Temple's bound with a proved gap for a 12-site piece of the triangular lattice in the Hubbard model

The sites, with one orbital each, lie on a triangular grid:

   1       2
 3   4   5   6   7
       8   9  10
            11  12

The 20 nearest-neighbour bonds are 3–4–5–6–7, 8–9–10–11–12, 1–3, 1–4, 2–5, 2–6, 4–8, 5–8, 5–9, 6–9, 6–10, 7–10, 9–11 and 10–12. The Hamiltonian is H = −t Σ hᵢⱼ + U Σ nᵢ↑nᵢ↓, where hᵢⱼ = Σσ (c†ᵢσ cⱼσ + h.c.) hops along a bond. Here t = 1 and U = 2, so energies are in units of t.

With six electrons and total spin 0, this finite lattice model has 15,730 multiplets, with energies E₀ ≤ E₁ ≤ …. We bound E₀ from both sides, using only products of the Hamiltonian with vectors.

Bounds are rounded outwards: lower ones (including Temple's ρ) down, and upper ones (the mean energies) up. Differences and percentages come from the printed numbers.

Temple's inequality says that a state with mean energy m and variance σ² gives E₀ ≥ m − σ²/(ρ − m), provided that m < ρ ≤ E₁. It follows from ⟨(H − E₀)(H − ρ)⟩ ≥ 0. A Ritz value for E₁ is an upper bound, so it can't serve as ρ. But the repulsion is positive, so no level Eⱼ falls as U grows, and at U = 0 all are known. The one-electron levels are −3.8946, −2.4795, −1.6324, −1.0487, −0.2701, 0.2615, 1, 1.1373, 1.2925, 1.5517, 1.8501 and 2.2324. Listing their occupations from the lowest up, the free singlets begin:

level | occupations | energy
E₀ | 222 | −16.0130
E₁ | 2211 | −15.4293
E₂ | 2202 | −14.8456
E₃ | 22101 | −14.6507
E₄ | 2121 | −14.5822
E₅ | 221001 | −14.1191

The free E₁ gives ρ = −15.430, but at U = 2 the best trial state has m = −14.664267, which is above it. So start from E₅ ≥ −14.120 and raise U in steps, with the start and the steps planned from the numerical low spectrum up to the final U. Eⱼ ≥ x means that at most j levels lie below x, so finding i of them in a window under x leaves at most j − i below the window, there and at all larger U. Residuals verify each value to 10⁻⁴ (0.4 s in all, without the planning).

U | known | eigenvalues found below that | conclusion
0.6 | E₅ ≥ −14.120 | −14.1352, −14.1948 | E₃ ≥ −14.195
0.85 | E₃ ≥ −14.195 | −14.2116 | E₂ ≥ −14.212
1.8 | E₂ ≥ −14.212 | −14.2271 | E₁ ≥ −14.228

So ρ = −14.228 is valid at U = 2, whereas such a chain from E₃ or E₄ is estimated to end near −14.70 or −14.67. The trial states are Lanczos vectors grown from the free ground singlet, which has Σ⟨nᵢ↑nᵢ↓⟩ = 2×0.0712 + 0.0342 + 0.1320 + 0.1134 + 0.0767 + 0.0063 + 0.0267 + 0.0419 + 0.1163 + 0.0777 + 0.0560 = 0.8236, and so m ≈ −16.0130 + 2×0.8236. The tridiagonal matrix begins with −14.37, −6.26, −3.65, −1.87, −1.32 on its diagonal and 1.47, 2.88, 5.43, 6.15 beside it. Lehmann's bound is Temple's for the vector of the same Krylov space that makes it highest. Widths are shares of the 0.299 that m gains in all.

Lanczos steps | m ≥ E₀ | σ² | ρ − m | Temple | width | Lehmann | width
0 | −14.3656 | 2.17 | 0.1376 | −30.2 | 5296% | −30.2 | 5296%
1 | −14.625 | 0.250 | 0.397 | −15.26 | 212% | −15.20 | 192%
2 | −14.650 | 0.0725 | 0.422 | −14.83 | 60% | −14.78 | 43%
3 | −14.65776 | 0.02805 | 0.42976 | −14.724 | 22% | −14.701 | 14%
4 | −14.6607 | 0.0171 | 0.4327 | −14.701 | 13% | −14.681 | 6.8%
6 | −14.66309 | 0.00423 | 0.43509 | −14.6729 | 3.3% | −14.6675 | 1.5%
8 | −14.66386 | 0.00190 | 0.43586 | −14.6683 | 1.5% | −14.6653 | 0.48%
10 | −14.66414 | 0.000452 | 0.43614 | −14.6652 | 0.35% | −14.66456 | 0.14%
12 | −14.66421 | 0.000133 | 0.43621 | −14.66452 | 0.10% | −14.66433 | 0.040%
15 | −14.664252 | 0.000077 | 0.436252 | −14.66443 | 0.060% | −14.664280 | 0.0094%
20 | −14.664267 | 0.0000012 | 0.436267 | −14.664270 | 0.0010% | −14.664269 | 0.00067%

Taking E₀ ≈ −14.664267, after one step the upper bound is off by 0.039 and Temple's by 0.60. The inequality allows the admixed states to sit at ρ, 0.436 above E₀, while their typical excitation energy σ²/(m − E₀) is 0.250/0.039 ≈ 6.4. The numerical E₁ ≈ −14.121 in place of ρ would narrow Temple's last bracket by a factor of 1.25. Temple's last bound is −14.664270, and Lehmann's best gives −14.664269 ≤ E₀ ≤ −14.664267. This singlet is nondegenerate, with the next at least 0.436267 higher.